Four bosons in a lattice of five wells, in one dimension

Four bosons (ħ = m = 1) move in the continuum between hard walls at x = ±10, in the potential v(x) = −0.5 cos(πx/2). They have the Rydberg-dressed repulsion w(r) = 2/[1 + r⁶]. E is the lowest level, and E′ the second level.

Bounds, including those on one-particle levels, are rounded outwards (lower ones down, upper ones up). Gaps come from the printed numbers.

The lowest one-particle levels are:
orbital | free wavenumber | energy to first order in v | certified at least
1 | (1/20)π | 0.012 + 0 | −0.086
2 | (1/10)π | 0.049 + 0 | −0.060
3 | (3/20)π | 0.111 + 0 | −0.022
4 | (1/5)π | 0.197 + 0 | 0.017
5 | (1/4)π | 0.308 − 0.250 | 0.035
Dropping w gives E ≥ −4 × 0.086 = −0.344.

A preliminary trial state gives E ≤ −0.1. Bazley's inequality w ≥ P[P(w + c)⁻¹P]⁻¹P − c holds for any projection P and shift c > 0. If P keeps the orbital products with energy under the cutoff −0.1 + 6c, all others stay at or above −0.1, and a finite matrix gives the bound. Projected singly, the pairs in the orbitals (1,1,1,1), even or odd under exchange, would trade means for harmonic means:
pair | number | ⟨w⟩ | 1/⟨1/(w + 0.1)⟩ − 0.1
(1,1) even | 6 | 0.358 | 0.034
First order is about −0.344 + 6 × 0.358 ≈ 1.804. The cutoff 0.5 keeps 90 states and gives −0.161. The best trial state's main configurations in the first eight orbitals have these uncertified weights.
orbitals | energy | in that matrix's lowest state | in the best trial state
(1,1,1,3) | −3 × 0.086 − 0.022 = −0.280 | 0.2225 | 0.1683
(1,1,4,4) | −2 × 0.086 + 2 × 0.017 = −0.138 | 0.0845 | 0.1102
(1,1,1,1) | −4 × 0.086 = −0.344 | 0.1318 | 0.0715
(1,2,4,5) | −0.086 − 0.060 + 0.017 + 0.035 = −0.094 | 0.0596 | 0.0711
(1,1,1,5) | −3 × 0.086 + 0.035 = −0.223 | 0.0708 | 0.0660
(1,1,2,2) | −2 × 0.086 − 2 × 0.060 = −0.292 | 0.0817 | 0.0608
(1,1,2,4) | −2 × 0.086 − 0.060 + 0.017 = −0.215 | 0.0326 | 0.0464
all others | – | 0.3165 | 0.4057

Rayleigh–Ritz gives upper bounds, and gaps are relative to w's effect, 0.217.
c | cutoff | states | lower | upper | gap | time
0.1 | 0.5 | 90 | −0.161 | −0.104 | 26% | 30 ms
0.2 | 1.1 | 226 | −0.147 | −0.119 | 13% | 50 ms
0.5 | 2.9 | 982 | −0.1297 | −0.1271 | 1.2% | 0.40 s
At the fixed cutoff 1.1, c = 0.01 gives −0.191, c = 0.1 gives −0.155, c = 0.2 gives −0.147 and c = 0.22 gives only the omitted states' 1.1 − 6 × 0.22 = −0.22. Altogether −0.1297 ≤ E ≤ −0.1271.

The same method encloses the other states.
state | bound without w | main orbitals and weight | lower | upper | minus E
second level | −0.318 | (1,2,2,2), 16% | −0.1088 | −0.1058 | [0.0183, 0.0239]
third level | −0.292 | (2,2,3,3), 14% | −0.0706 | −0.0677 | [0.0565, 0.0620]

Other repulsions give:
w | E | E′ − E
0.2/[1 + r⁶] | [−0.2332, −0.2286] | [0.0245, 0.0332]
0.5/[1 + r⁶] | [−0.1845, −0.1772] | [0.0137, 0.0279]
1/[1 + r⁶] | [−0.1574, −0.1488] | [0.0107, 0.0282]
3/[1 + r⁶] | [−0.1231, −0.1130] | [0.0110, 0.0341]